Moment hierarchy for the transverse-field Ising ferromagnet on the bilayer trellis lattice, J = (−1, −1, −1, −1), h = 3.5

Spins 1/2 with Pauli matrices X, Y, Z sit on the infinite bilayer trellis lattice. Its 2D cell has four sites (A1 to A4), and A1(1,0) is A1 shifted by (1,0) cells. Each cell's twelve bonds form four symmetry classes:
class 1, J₁ = −1: A1–A1(1,0), A2–A2(1,0), A3–A3(1,0), A4–A4(1,0) (in a layer, making chains)
class 2, J₂ = −1: A1–A2, A1–A2(1,0), A3–A4, A3–A4(−1,0) (in a layer, making chains)
class 3, J₃ = −1: A1–A2(0,1), A3–A4(0,−1) (in a layer, making dimers)
class 4, J₄ = −1: A1–A4, A2–A3 (rungs, making dimers)
H = Σ J ZᵢZⱼ − h Σ Xᵢ counts each bond once, with h = 3.5. Bound the ground-state energy per site, e.

Bounds and proved ranges are rounded outwards (lower ends down, upper ends up). Gaps and percentages come from the printed numbers.

Let z₁, z₂, z₃, z₄ be the means of ⟨ZZ⟩ over each class and x that of ⟨X⟩ over the sites. Then e = −z₁ − z₂ − 0.5 z₃ − 0.5 z₄ − 3.5 x. Squares give a first bound. Products are symmetrized, so that anticommuting strings cancel, and a string outside H is bounded by ±1.
Call A1 site 0 and A1(1,0), A1(−1,0), A2, A2(1,0), A2(0,1), A4 sites 1 to 6, with T₁ = Z₀Z₁+Z₀Z₂, T₂ = Z₀Z₃+Z₀Z₄, T₃ = Z₀Z₅, T₄ = Z₀Z₆ and T₅ = X₀. For V = −1.34 + 0.16 T₁ + 0.17 T₂ + 0.14 T₃ + 0.14 T₄ + T₅,
  0 ≤ V² = 1.7956 − 0.4288 T₁ − 0.4556 T₂ − 0.3752 T₃ − 0.3752 T₄ − 2.68 T₅ + 0.0256 T₁² + 0.0544 T₁T₂ + 0.0448 T₁T₃ + 0.0448 T₁T₄ + 0.32 T₁T₅ + 0.0289 T₂² + 0.0476 T₂T₃ + 0.0476 T₂T₄ + 0.34 T₂T₅ + 0.0196 T₃² + 0.0392 T₃T₄ + 0.28 T₃T₅ + 0.0196 T₄² + 0.28 T₄T₅ + T₅².
On average T₁ = 2z₁, T₂ = 2z₂, T₃ = z₃, T₄ = z₄, T₅ = x, T₁² ≤ 4, T₁T₂ ≤ 2 + 2z₂, T₁T₃ ≤ 2, T₁T₄ ≤ 2, T₁T₅ = 0, T₂² = 2 + 2z₁, T₂T₃ ≤ 2, T₂T₄ ≤ 2, T₂T₅ = 0, T₃² = 1, T₃T₄ ≤ 1, T₃T₅ = 0, T₄² = 1, T₄T₅ = 0 and T₅² = 1, so −0.7998 z₁ − 0.8024 z₂ − 0.3752 z₃ − 0.3752 z₄ − 2.68 x ≥ −3.5126.
Multiplying by 1.246 gives e ≥ −4.3767 + R, with the remainder R = −0.00345 z₁ − 0.00021 z₂ − 0.03251 z₃ − 0.03251 z₄ − 0.16072 x (rounded away from zero). Since z₁ ≤ 1, z₂ ≤ 1, z₃ ≤ 1, z₄ ≤ 1 and x ≤ 1, R ≥ −0.2294. So e ≥ −4.6061.

Any state bounds e from above. These repeat a unit along the given cell vectors, perhaps with commuting or disjoint gates on top, so that interval arithmetic can evaluate them on the infinite lattice.
optimized unit | repeated by | e ≤
four unentangled spins | (1,0) (0,1) | −4.0208
four spins with 12 commuting gates exp(−iθSᶻSᶻ), one a bond, in local axes | (1,0) (0,1) | −4.0390
one 16-site cluster | (3,1) (1,−1) | −4.0341
one 16-site cluster joined by four 4-site gates | (3,−1) (1,1) | −4.0395

The matrix ⟨P†Q⟩ over any list of operators is positive semidefinite in every state. A ground state averaged over symmetries keeps its energy, so entries can be equated under translations and 8 point operations, and many vanish or coincide by spin symmetries and time reversal. Optimizing over the remaining entries, or moments, is a semidefinite program, whose dual certificate is verified in interval arithmetic. The list is centred on A1, with 1 included, and reach is the sum of an operator's sites' distances from the centre, in bonds. For example, with A1, A1(1,0), A2, A2(0,1) as sites 0 to 3, the matrix's real part includes
P \ Q | Z₀ | Z₁ | Z₂ | Z₃ | iY₀
Z₀ | 1 | z₁ | z₂ | z₃ | x
Z₁ | z₁ | 1 | ⟨Z₁Z₂⟩ | ⟨Z₁Z₃⟩ | 0
Z₂ | z₂ | ⟨Z₁Z₂⟩ | 1 | ⟨Z₂Z₃⟩ | 0
Z₃ | z₃ | ⟨Z₁Z₃⟩ | ⟨Z₂Z₃⟩ | 1 | 0
iY₀ | x | 0 | 0 | 0 | 1

rung | operators added (how many) | moments | e ≥ | relative gap to −4.0395 | uncertified z₁, z₂, z₃, z₄, x | seconds
1 | X, Y, Z to reach 1 (21); H's own bond strings to reach 1 (6) | 49 | −4.1750 | 3.4% | 0.62, 0.62, 0.62, 0.62, 0.66 | <0.1
2 | X, Y, Z to reach 3 (141); H's own bond strings to reach 4 (42) | 539 | −4.0885 | 1.2% | 0.64, 0.64, 0.63, 0.63, 0.62 | 0.3
3 | other Pauli strings on bonds to reach 2 (72) | 1362 | −4.0576 | 0.45% | 0.63, 0.63, 0.63, 0.63, 0.62 | 2
4 | X, Y, Z to reach 6 (546); H's own bond strings to reach 6 (105) | 4289 | −4.0525 | 0.32% | 0.63, 0.63, 0.63, 0.63, 0.62 | 53

Starting from rung 3's −4.0576, each group of operators is either dropped or extended by one shell, and the extensions' gains were used to choose rung 4:
operators | e ≥ if dropped | next reach (how many) | moments | e ≥ if extended
X, Y, Z | −4.1164 | 4 (246) | 1989 | −4.0548
H's own bond strings | −4.0577 | 5 (90) | 1799 | −4.0574
other Pauli strings on bonds | −4.0885 | not run | – | –
Dropping X, Y, Z costs most, 0.0588 or 325% of that rung's gap. Of the extensions that were run, that of X, Y, Z gains most, 0.0028 or 15% of that rung's gap.

Rung 4 raises the −4.6061 worked out above to −4.0525, with a separate certificate that isn't printed. So −4.0525 ≤ e ≤ −4.0395, which is 0.0187 to 0.0317 below the unentangled state's −4.0208. Quantum Monte Carlo on 800 sites at temperature 1/10 gives an uncertified −4.0410 ± 0.0009. Minimizing and maximizing a mean under rung 3 and e ≤ −4.0395 bounds it too.
symmetry-averaged mean | rung 4, uncertified | best trial state | proved range
z₁ | 0.632 | 0.640 | 0.522 to 0.722
z₂ | 0.633 | 0.640 | 0.524 to 0.723
z₃ | 0.629 | 0.639 | not run
z₄ | 0.633 | 0.639 | not run
x | 0.616 | 0.606 | 0.536 to 0.704
ZZ on A1–A2(1,1) (2 steps) | 0.613 | not run | 0.485 to 0.715
ZZ on A1–A3 (2 steps) | 0.616 | not run | 0.489 to 0.716
ZZ on A1–A3(1,1) (3 steps) | 0.607 | not run | 0.476 to 0.713
ZZ on A1–A3(−1,0) (3 steps) | 0.608 | not run | not run
ZZ on A1–A3(2,1) (4 steps) | 0.602 | not run | not run

At other values of h, rung 3 and a state with commuting gates, its repeating unit and angles chosen afresh for each row, give these bounds, beside some of the rung's uncertified means:
h | e ≥ | e ≤ | relative gap | x | ZZ on A1–A2(1,1)
0.5 | −3.0209 | −3.0208 | 0.0033% | 0.08 | 0.99
1.5 | −3.1894 | −3.1880 | 0.044% | 0.25 | 0.94
2.5 | −3.5322 | −3.5254 | 0.19% | 0.43 | 0.81
4.5 | −4.7738 | −4.7400 | 0.71% | 0.81 | 0.32
5.5 | −5.6680 | −5.6452 | 0.40% | 0.95 | 0.07
7.5 | −7.6114 | −7.6054 | 0.079% | 0.98 | 0.02